The bottom of a frustrated band on an infinite decorated chain of three sites per cell

The operator cᵢ† puts a particle on site i. H is the sum of h over all shifts of the site numbers by multiples of 3. Enclose the lowest one-particle energy E₀ for
  (a) h = (−2c₁†c₃ − c₁†c₄ − c₁†c₅ − 2c₂†c₃ + c₂†c₄ − 2c₃†c₅ + h.c.) + 2c₁†c₁ + 2c₂†c₂
  (b) h = (2c₁†c₃ − c₁†c₄ − c₁†c₅ + c₂†c₃ + 2c₂†c₄ + c₃†c₅ + h.c.) − c₃†c₃
  (c) h = (c₁†c₃ + 2c₁†c₄ + c₁†c₅ + c₂†c₃ + 2c₂†c₄ + c₃†c₅ + h.c.) + 2c₁†c₁ + 2c₂†c₂ + c₃†c₃
  (d) h = (c₁†c₃ + c₁†c₄ − c₁†c₅ − c₂†c₃ + c₂†c₄ + c₃†c₅ + h.c.) − c₁†c₁ + c₃†c₃

Bounds, including intermediate ones, are rounded outwards (lower ones down, upper ones up). Percentages come from the rounded numbers as printed.

(a) For amplitudes that gain a phase z = exp(ik) per cell, H becomes
  [2 − z − z⁻¹, −z + z⁻¹, −2]
  [−z⁻¹ + z, 2, −2 − 2z⁻¹]
  [−2, −2 − 2z, 0]
Making every hopping negative can only lower E₀, as replacing ψ by |ψ| shows. The least ratio Hψ/ψ of any positive ψ is then a lower bound (Barta). With all hoppings negative and z = 1, (4, 4, 5) goes to (−18, −20, −24), so E₀ ≥ −5.

With the true signs, and x = cos k in [−1, 1], the leading minors of H + 3.9 are
  −2x + 5.9 ≥ 3.9, least at x = 1
  4x² − 11.8x + 30.81 ≥ 23.01, least at x = 1
  47.6x² − 77.22x + 33.359 ≥ 2.0410, least at x ≈ 0.811
The last is never negative and the others are positive, so by Sylvester's criterion E₀ ≥ −3.9. But det(H + 3.8) = 47.2x² − 74.48x + 27.032 is −2.344 at x = 0.8, so a level lies below −3.8.

Hence −3.9 ≤ E₀ ≤ −3.8, a gap of 1.9% of the upper bound's depth below the spectrum's mean (at 4/3). Numerically (uncertified) E₀ ≈ −3.8542, so the upper bound has 54% of the slack.

(b) Now H(z) is
  [−z − z⁻¹, −z + 2z⁻¹, 2]
  [−z⁻¹ + 2z, 0, 1 + z⁻¹]
  [2, 1 + z, −1]
With all hoppings negative and z = 1, (9, 7, 7) goes to (−53, −41, −39), so E₀ ≥ −53/9 ≥ −5.89.

With the true signs, the leading minors of H + 4.7 are
  −2x + 4.7 ≥ 2.7, least at x = 1
  8x² − 9.4x + 13.09 ≥ 10.3287, least at x ≈ 0.588
  49.6x² − 36.18x + 8.233 ≥ 1.6352, least at x ≈ 0.365
So E₀ ≥ −4.7. But det(H + 4.6) = 48.8x² − 34.32x + 4.176 is −1.744 at x = 0.4, so a level lies below −4.6.

Hence −4.7 ≤ E₀ ≤ −4.6, a gap of 2.3% of the upper bound's depth below the spectrum's mean (at −1/3). Numerically E₀ ≈ −4.6540, so the upper bound has 54% of the slack.

(c) Now H(z) is
  [2 + 2z + 2z⁻¹, z + 2z⁻¹, 1]
  [z⁻¹ + 2z, 2, 1 + z⁻¹]
  [1, 1 + z, 1]
With all hoppings negative and z = 1, (8, 5, 4) goes to (−35, −22, −14), so E₀ ≥ −22/5 = −4.4.

With the true signs, the leading minors of H + 3.8 are
  4x + 5.8 ≥ 1.8, least at x = −1
  −8x² + 23.2x + 32.64 ≥ 1.44, least at x = −1
  −38.4x² + 97.76x + 137.272 ≥ 1.112, least at x = −1
So E₀ ≥ −3.8. But det(H + 3.7) = −37.6x² + 93.76x + 128.903 is −2.457 at x = −1, so a level lies below −3.7.

Hence −3.8 ≤ E₀ ≤ −3.7, a gap of 1.9% of the upper bound's depth below the spectrum's mean (at 5/3). Numerically E₀ ≈ −3.7696, so the upper bound has 70% of the slack.

(d) Now H(z) is
  [−1 + z + z⁻¹, −z + z⁻¹, 1]
  [−z⁻¹ + z, 0, −1 + z⁻¹]
  [1, −1 + z, 1]
With all hoppings negative and z = 1, (5, 3, 2) goes to (−23, −14, −9), so E₀ ≥ −14/3 ≥ −4.67.

With the true signs, the leading minors of H + 3.6 are
  2x + 2.6 ≥ 0.6, least at x = −1
  4x² + 7.2x + 5.36 ≥ 2.12, least at x = −0.9
  26.4x² + 34.32x + 11.856 ≥ 0.702, least at x = −0.65
So E₀ ≥ −3.6. But det(H + 3.5) = 26x² + 32.5x + 8.875 is −1.265 at x = −0.6, so a level lies below −3.5.

Hence −3.6 ≤ E₀ ≤ −3.5, a gap of 2.9% of the upper bound's depth below the spectrum's mean (at 0). Numerically E₀ ≈ −3.5655, so the upper bound has 66% of the slack.